Thermal magnetization of the spin-½ Heisenberg antiferromagnet in a field on the chain of linked squares at T = 6

The infinite chain of linked squares has sites A, B, C and D in each cell (x). With a bare letter meaning cell 0, the bonds of type 1 are the translates of A–B, A–C, B–D and C–D; those of type 2 are the translates of A–D(−1). Each site has Pauli matrices σ = (X, Y, Z), and H is the sum of σᵢ·σⱼ over bonds of type 1, (1/4) σᵢ·σⱼ over bonds of type 2 and −2 Zᵢ over sites. Bound ⟨Z₁⟩, where spin 1 is on A, in any equilibrium state at temperature T = 6 that has all of H's symmetries.

Bounds are rounded outwards (lower ones down, upper ones up), unless marked "about". Gaps come from the printed numbers.

In equilibrium no local operator a can lower the free energy, which gives the energy–entropy balance ⟨a†[H,a]⟩/T ≥ ⟨a†a⟩ ln(⟨a†a⟩/⟨aa†⟩). The right side is convex, and so at least its tangent (1 + t)⟨a†a⟩ − c⟨aa†⟩ whenever c ≥ eᵗ.

Number the nearby sites 2 = B, 3 = C, 4 = D(−1), 5 = D. Then [H, X₁] = −2iZ₁Y₂ + 2iY₁Z₂ − 2iZ₁Y₃ + 2iY₁Z₃ − (1/2)iZ₁Y₄ + (1/2)iY₁Z₄ − 4iY₁ and [H, Z₁] = −2iY₁X₂ + 2iX₁Y₂ − 2iY₁X₃ + 2iX₁Y₃ − (1/2)iY₁X₄ + (1/2)iX₁Y₄, and so on. Symmetry, with complex conjugation, reduces the averages needed below to m₁ = ⟨Z₁⟩, m₂ = ⟨Z₂⟩, m₃ = ⟨X₁X₂⟩, m₄ = ⟨Z₁Z₂⟩, m₅ = ⟨X₁X₄⟩, m₆ = ⟨Z₁Z₄⟩, m₇ = ⟨X₁X₂Z₅⟩, m₈ = ⟨Z₁Z₂Z₅⟩, m₉ = ⟨Z₁Z₅⟩, m₁₀ = ⟨X₁X₂Z₃⟩ and m₁₁ = ⟨X₁Z₂X₄⟩. Each inequality is scaled to whole numbers.

For a lower bound:
a = X₁ + iY₁ has ⟨a†a⟩ = 2 − 2m₁, ⟨aa†⟩ = 2 + 2m₁ and ⟨a†[H,a]⟩ = −8 + 9m₁ + 8m₂ − 8m₃ − 8m₄ − m₅ − m₆, and with t = 1/4, c = 9/7 gives −53 + 276m₁ + 56m₂ − 56m₃ − 56m₄ − 7m₅ − 7m₆ ≥ 0.
a = X₂ − iY₂ − Z₁X₂ + iZ₁Y₂ has ⟨a†a⟩ = 4 − 4m₁ + 4m₂ − 4m₄, ⟨aa†⟩ = 4 − 4m₁ − 4m₂ + 4m₄ and ⟨a†[H,a]⟩ = 24 − 32m₁ + 24m₂ − 32m₃ − 32m₄ − 2m₅ + 8m₇ + 8m₈ + 8m₉ − 8m₁₀ − 2m₁₁, and with t = 2, c = 15/2 gives 66 − 70m₁ − 114m₂ − 16m₃ + 110m₄ − m₅ + 4m₇ + 4m₈ + 4m₉ − 4m₁₀ − m₁₁ ≥ 0.
Added with weights 2, 1, these make −40 + 482m₁ − 2m₂ − 128m₃ − 2m₄ − 15m₅ − 14m₆ + 4m₇ + 4m₈ + 4m₉ − 4m₁₀ − m₁₁ ≥ 0. As no m exceeds 1 in size, m₁ ≥ −69/241, about −0.286.

For an upper bound:
a = X₂ + iY₂ has ⟨a†a⟩ = 2 − 2m₂, ⟨aa†⟩ = 2 + 2m₂ and ⟨a†[H,a]⟩ = −8 + 8m₁ + 8m₂ − 8m₃ − 8m₄, and with t = 1/2, c = 5/3 gives −3 + 4m₁ + 23m₂ − 4m₃ − 4m₄ ≥ 0.
a = X₁ − iY₁ has ⟨a†a⟩ = 2 + 2m₁, ⟨aa†⟩ = 2 − 2m₁ and ⟨a†[H,a]⟩ = 8 + 7m₁ − 8m₂ − 8m₃ − 8m₄ − m₅ − m₆, and with t = 3/2, c = 9/2 gives 32 − 77m₁ − 8m₂ − 8m₃ − 8m₄ − m₅ − m₆ ≥ 0.
Added with weights 1, 3, these make 93 − 227m₁ − m₂ − 28m₃ − 28m₄ − 3m₅ − 3m₆ ≥ 0. As no m exceeds 1 in size, m₁ ≤ 156/227, about 0.687.

Imposing this for every a on k connected sites, at 12 equally spaced t up to ±1.1, with stationarity and positive density matrices on k + 1 sites, is a semidefinite program. Gaps are relative to a 14-site cluster's uncertified 0.22.
k | shapes of k sites | unknown averages | m₁ ≥ | m₁ ≤ | gap | time
1 | 2 | 6 | −0.275 | 0.578 | 388% | 0.1 s
2 | 2 | 22 | 0.057 | 0.365 | 140% | 0.3 s
3 | 3 | 91 | 0.158 | 0.277 | 54% | 4 s

At k = 3, the range is [−1.000, 1.000] without the balance inequalities, [0.104, 0.460] with only the negative t, [0.130, 0.281] with only the positive t, and [0.154, 0.282] with four t up to ±0.9. Leaving out stationarity gives [0.143, 0.292]. At other temperatures, with the t spaced to suit, it is [0.071, 0.080] at T = 24, [0.120, 0.152] at T = 12, [0.091, 0.438] at T = 3 and [−0.014, 0.485] at T = 3/2.